Necessary and sufficient conditions for the tail 1/r⁶ with interior 3 to bind

In the continuum in three dimensions, H = −∇² − g v(r) (ħ = 1, mass ½), with v(r) = 3 for r < 1 and v(r) = 1/r⁶ beyond. For angular momenta ℓ = 0, 1, 2, 3, 6, 7 and 15, bound the coupling at which the first bound state appears.

Bounds and their coefficients are rounded outwards (lower bounds down, sufficient couplings up). The table of lower bounds and the errors come from the printed numbers.

With t = ln r and λ = ℓ + ½, a sector binds exactly when some w(t), which stands for √r times the radial function, has ∫(w′² + λ²w²) dt < g∫q w² dt, where q = r²v. Hölder's inequality and the sharp Sobolev inequality on the line then require g^p I(p) ≥ C(2λ)^(2p−1), with I(p) = ∫q^p dt and C = p^p Γ(p)²/((p − 1)^(p−1) Γ(2p)) (Glaser–Martin–Grosse–Thirring). p = 1 is Bargmann's condition.

I(1) = ∫₀¹ 3r dr + ∫₁^∞ dr/r⁵ = 3/2 + 1/4 = 7/4 = 1.75, so g ≥ 8λ/7
I(5/4) ≈ 1.77929, so g ≥ 1.6261λ^(6/5)
I(3/2) ≈ 1.89872, so g ≥ 1.6654λ^(4/3)
I(2) = ∫₀¹ 9r³ dr + ∫₁^∞ dr/r⁹ = 9/4 + 1/8 = 19/8 = 2.375, so g ≥ 1.4985λ^(3/2)
I(3) = ∫₀¹ 27r⁵ dr + ∫₁^∞ dr/r¹³ = 9/2 + 1/12 = 55/12 ≈ 4.58333, so g ≥ 1.1624λ^(5/3)
I(4) = ∫₀¹ 81r⁷ dr + ∫₁^∞ dr/r¹⁷ = 81/8 + 1/16 = 163/16 = 10.1875, so g ≥ 0.96044λ^(7/4)
I(6) = ∫₀¹ 729r¹¹ dr + ∫₁^∞ dr/r²⁵ = 243/4 + 1/24 = 1459/24 ≈ 60.7917, so g ≥ 0.75241λ^(11/6)
p → ∞ is Hardy's bound. q peaks at r = 1, and q ≤ 3 gives g ≥ λ²/3.

The resulting lower bounds on g are:
ℓ | p = 1 | 5/4 | 3/2 | 2 | 3 | 4 | 6 | ∞
0 | 0.571 | 0.707 | 0.660 | 0.529 | 0.366 | 0.285 | 0.211 | 0.0833
1 | 1.71 | 2.64 | 2.85 | 2.75 | 2.28 | 1.95 | 1.58 | 0.750
2 | 2.85 | 4.88 | 5.65 | 5.92 | 5.35 | 4.77 | 4.03 | 2.08
3 | 4.00 | 7.31 | 8.84 | 9.81 | 9.37 | 8.60 | 7.48 | 4.08
6 | 7.42 | 15.3 | 20.2 | 24.8 | 26.3 | 25.4 | 23.2 | 14.0
7 | 8.57 | 18.2 | 24.4 | 30.7 | 33.4 | 32.6 | 30.2 | 18.7
15 | 17.7 | 43.6 | 64.3 | 91.4 | 112 | 116.2 | 114.4 | 80.0

As v never rises, the s wave also needs √g ∫√v dr ≥ π/2 (Calogero–Cohn), and ∫√v dr ≈ 2.23205 gives g ≥ 0.495. Martin's s-wave condition is g² ∫v dr ∫r²v dr ≥ 1. Here ∫v dr = 3 + 1/5 = 16/5 = 3.2 and ∫r²v dr = 1 + 1/3 = 4/3 ≈ 1.33333, so g ≥ 0.484.

Any trial w gives a sufficient coupling, the left side's integral over the right's. Calogero's has a kink at r = R, and the Sobolev optimizers are smooth.
ℓ = 0: √min(r/R, R/r) with R = 0.8 gives 1/1.2800, or 0.782. √sech(ln(r/0.72)) gives (3π/8)/1.58680, or 0.743.
ℓ = 1: min(r/R, R/r)^(3/2) with R = 0.84 gives 3/0.84672, or 3.55. √sech(3 ln(r/0.79)) gives (9π/8)/1.17930, or 2.997.
ℓ = 2: min(r/R, R/r)^(5/2) with R = 0.86 gives 5/0.63841, or 7.84. sech(5 ln(r/0.81)/2) gives (20/3)/1.06765, or 6.245.
ℓ = 3: min(r/R, R/r)^(7/2) with R = 0.88 gives 7/0.51472, or 13.6. sech(7 ln(r/0.83)/2) gives (28/3)/0.895308, or 10.425.
ℓ = 6: min(r/R, R/r)^(13/2) with R = 0.91 gives 13/0.32869, or 39.6. sech²(13 ln(r/0.85)/4) gives (104/5)/0.740772, or 28.08.
ℓ = 7: min(r/R, R/r)^(15/2) with R = 0.91 gives 15/0.29395, or 51.1. sech²(15 ln(r/0.86)/4) gives 24/0.674039, or 35.61.
ℓ = 15: min(r/R, R/r)^(31/2) with R = 0.95 gives 31/0.16014, or 194. sech³(31 ln(r/0.9)/6) gives (1984/35)/0.455955, or 124.4.

A validated node count gives the true thresholds, and relative errors are measured from the middle of its interval. The table has them for the better upper bound and for the best finite p above. Its last columns share out the latter's loss, unless that is negligible, between the two inequalities, in the true state (uncertified).
ℓ | between | upper bound's error | p | its error | Hölder's share | Sobolev's
0 | 0.7216 and 0.7217 | 3.0% | 5/4 | 2.0% | 87% | 13%
1 | 2.9741 and 2.9742 | 0.77% | 3/2 | 4.2% | 84% | 16%
2 | 6.1976 and 6.1977 | 0.76% | 2 | 4.5% | 87% | 13%
3 | 10.3258 and 10.3259 | 0.96% | 2 | 5.0% | 84% | 16%
6 | 27.811 and 27.812 | 0.97% | 3 | 5.4% | 87% | 13%
7 | 35.275 and 35.276 | 0.95% | 3 | 5.3% | 86% | 14%
15 | 122.99 and 123.00 | 1.1% | 4 | 5.5% | 84% | 16%